Choosing moments to bound the energy of a 14-site piece of the square lattice in the attractive Hubbard model

The sites, with one orbital each, lie on a square grid:

 1   2       3   4
 5   6   7   8   9
    10  11      12
    13  14

The 17 nearest-neighbour bonds are 1–2, 3–4, 5–6–7–8–9, 10–11, 13–14, 1–5, 2–6, 3–8, 4–9, 6–10, 7–11, 9–12, 10–13 and 11–14. The Hamiltonian is H = −t Σ hᵢⱼ + U Σ nᵢ↑nᵢ↓, where hᵢⱼ = Σσ (c†ᵢσ cⱼσ + h.c.) hops along a bond. Here t = 1 and U = −6, so energies are in units of t.

E₀ is the lowest energy of this finite lattice model with 12 electrons. Which of 11 families of constraints raise a lower bound on it most cheaply?

Bounds are rounded outwards (lower ones down, upper ones up). Unless stated otherwise, gaps and percentages come from the printed numbers.

The one-electron levels are ±2.7158, ±2.1777, ±1.8177, ±1, ±0.6393, ±0.4115 and 0 (twice), so 12 free electrons close a shell below a gap of 0.4115, at a total of −17.52. With the interaction, the best determinant found gives E₀ ≤ −41.017, and a matrix-product state of bond dimension 200 gives E₀ ≤ −42.295. Their difference, 1.278, serves as the correlation energy.

A ground state makes the matrix ⟨A†B⟩ positive semidefinite for A, B in any list of operators, and has ⟨A†(Σnᵢ − 12)⟩ = 0, so the least ⟨H⟩ under these conditions is a lower bound. The first list has 1, cᵢσ, nᵢ, nᵢ↑nᵢ↓, cᵢ↑cᵢ↓, the spins Sᵢ and their adjoints. Averaging over spin rotations and the symmetry (2↔5) leaves 578 unknown moments, and the bound is −53.525, which up to rounding is the free value plus U for six pairs. No state has the optimal moments found. They make site 9 empty, single and double with probabilities p₀ = 0.500, p₁ = 0.000 and p₂ = 0.500, for which Cauchy–Schwarz limits √(⟨h₄₉⟩² + ⟨h₈₉⟩² + ⟨h₉,₁₂⟩²) to √(8p₁)(√p₀ + √p₂) = 0.00, yet they have √(0.753² + 0.638² + 1.737²) = 2.00.

At site 7 the equations of motion are
  [c₇↑, H] = −c₆↑ − c₈↑ − c₁₁↑ − 6n₇↓c₇↑,
  [n₇↓c₇↑, H] = −6n₇↓c₇↑ − (n₇↓c₆↑ − S⁻₇c₆↓ + c†₆↓c₇↑c₇↓) − (n₇↓c₈↑ − S⁻₇c₈↓ + c†₈↓c₇↑c₇↓) − (n₇↓c₁₁↑ − S⁻₇c₁₁↓ + c†₁₁↓c₇↑c₇↓).
They suggest some of these 11 candidates, each taken together with adjoints, spin-rotated images and i ↔ j:
- Hubbard operators: nᵢ↓cᵢ↑ on the 14 sites
- bond hops: c†ᵢσ cⱼσ′ on the 17 bonds
- bond pairs: cᵢσ cⱼσ′ on the 17 bonds
- spin-dressed electrons: Sᶻᵢcⱼ↑ + S⁻ᵢcⱼ↓ on the 17 bonds
- charge-dressed electrons: nᵢcⱼ↑ on the 17 bonds
- pair-dressed holes: c†ⱼ↓cᵢ↑cᵢ↓ on the 17 bonds
- electron triples: cᵢ↑cᵢ↓cⱼ↑ on the 17 bonds
- exchange operators: Sᵢ·Sⱼ on the 17 bonds
- distant charge dressings: nᵢcₖ↑ on the 20 pairs i, k two bonds apart
- two-site density matrices: ρ ⪰ 0 on the 17 bonds
- three-site density matrices: ρ ⪰ 0 on the 28 connected triples

Each round tries every candidate left. The table gives the share of the remaining gap that it closes, and in brackets the moments that it adds. Of those that close at least 2% and a third of the round's largest share, the best per added moment is kept. A row ends when its family is kept, and too large means over 3500 moments. We stop after four rounds. Figures for sets whose bounds aren't printed use unrounded values.

candidate | round 1 | round 2 | round 3 | round 4
Hubbard operators | 86% (236) | 77% (191)
bond hops | 70% (931) | 57% (901) | 0% (901) | 5% (828)
bond pairs | 0% (413) | 12% (383) | 0% (383) | 0% (358)
spin-dressed electrons | 49% (786) | 19% (741) | 11% (1075) | too large
charge-dressed electrons | 0% (780) | 12% (735) | 19% (1069)
pair-dressed holes | 0% (748) | 17% (718) | 14% (1052) | too large
electron triples | 0% (533) | 7% (503) | 0% (503) | <0.1% (453)
exchange operators | 0% (442) | 0% (442) | 0% (442) | 0% (442)
distant charge dressings | 0% (978) | 3% (978) | 15% (1273) | too large
two-site density matrices | 38% (45)
three-site density matrices | 71% (1746) | 53% (1701) | 23% (1648) | 31% (1381)

round | added | moments | largest block | seconds for the kept set | E₀ ≥ | gap/correlation energy
1 | two-site density matrices | 623 | 26 | 0.4 | −49.241 | 544%
2 | Hubbard operators | 814 | 26 | 0.4 | −43.895 | 125%
3 | charge-dressed electrons | 1883 | 56 | 2.7 | −43.585 | 101%
4 | three-site density matrices | 3264 | 56 | 14 | −43.183 | 69%

The pair-dressed holes work together with the two-site density matrices: they raise the bound by under 0.001 in round 1, but by 1.180 in round 2. Once the Hubbard operators are in, the gain from bond hops falls from 3.950 to under 0.001. Leaving one family out of the final set multiplies its gap by 1.00 (two-site density matrices), 2.8 (Hubbard operators), 1.39 (charge-dressed electrons) and 1.45 (three-site density matrices).

Here are some uncertified moments of the optima found, beside the symmetry-averaged trial state's. Some spin correlations are left out.

moment | round 1 | round 2 | round 4 | trial state
⟨n₁⟩ | 1.023 | 0.930 | 1.008 | 1.153
⟨n₂⟩ | 0.700 | 0.748 | 0.591 | 0.552
⟨n₃⟩ | 0.811 | 0.880 | 0.950 | 1.162
⟨n₄⟩ | 0.799 | 0.794 | 0.759 | 0.587
⟨n₆⟩ | 0.937 | 0.955 | 1.020 | 1.083
⟨n₁↑n₁↓⟩ | 0.475 | 0.411 | 0.451 | 0.522
⟨n₂↑n₂↓⟩ | 0.314 | 0.326 | 0.245 | 0.229
⟨n₃↑n₃↓⟩ | 0.368 | 0.390 | 0.421 | 0.528
⟨n₄↑n₄↓⟩ | 0.362 | 0.347 | 0.328 | 0.245
⟨n₆↑n₆↓⟩ | 0.432 | 0.393 | 0.426 | 0.461
⟨h₁₂⟩ | 0.952 | 0.809 | 0.746 | 0.737
⟨h₂₆⟩ | 0.928 | 0.695 | 0.620 | 0.548
⟨h₃₄⟩ | 0.936 | 0.799 | 0.782 | 0.759
⟨h₃₈⟩ | 0.969 | 0.746 | 0.718 | 0.684
⟨h₄₉⟩ | 0.997 | 0.754 | 0.662 | 0.565
⟨S₁·S₂⟩ | – | – | −0.039 | −0.038
⟨S₂·S₆⟩ | – | – | −0.031 | −0.025
⟨S₃·S₄⟩ | – | – | −0.041 | −0.039
⟨S₃·S₈⟩ | – | – | −0.037 | −0.034

The mean occupations per one-electron orbital, each rounded on its own, are:

level | round 1 | round 2 | round 4 | trial state
−2.7158 | 1.991 | 1.839 | 1.809 | 1.724
−2.1777 | 1.918 | 1.777 | 1.715 | 1.645
−1.8177 | 1.938 | 1.674 | 1.602 | 1.561
−1.0000 | 1.902 | 1.386 | 1.467 | 1.344
−0.6393 | 1.527 | 1.139 | 1.251 | 1.245
−0.4115 | 1.785 | 1.040 | 1.130 | 1.119
0.0000 | 0.307 | 0.703 | 0.568 | 0.549
0.4115 | 0.052 | 0.556 | 0.542 | 0.629
0.6393 | 0.120 | 0.450 | 0.448 | 0.503
1.0000 | 0.035 | 0.336 | 0.352 | 0.419
1.8177 | 0.093 | 0.179 | 0.210 | 0.267
2.1777 | 0.018 | 0.152 | 0.199 | 0.245
2.7158 | 0.007 | 0.066 | 0.141 | 0.202

With the multipliers checked in interval arithmetic, the families kept give −43.183 ≤ E₀ ≤ −42.295. For other values of U, here is the bracket with the first list and Hubbard operators, and the share of it that one more family closes. Families that would need 1800 moments or more in the original model are left out.

U | −8 | −2 | 1 | 2 | 4 | 8 | 16
E₀ ≤ | −52.994 | −23.951 | −15.090 | −13.143 | −10.603 | −8.120 | −6.402
E₀ ≥ | −54.521 | −24.726 | −15.481 | −14.274 | −12.716 | −11.125 | −9.899
bond hops | 0% | 0% | 1% | 1% | 0.2% | 0.1% | 0.2%
bond pairs | 0% | 0% | 0% | 0% | 0% | 0% | 0%
electron triples | 0% | 0% | 0% | 0% | 0% | 0% | 0%
exchange operators | 0% | 0% | 0% | 0% | 0% | 0% | 0%
two-site density matrices | 0.5% | <0.1% | 3% | 4% | 8% | 22% | 43%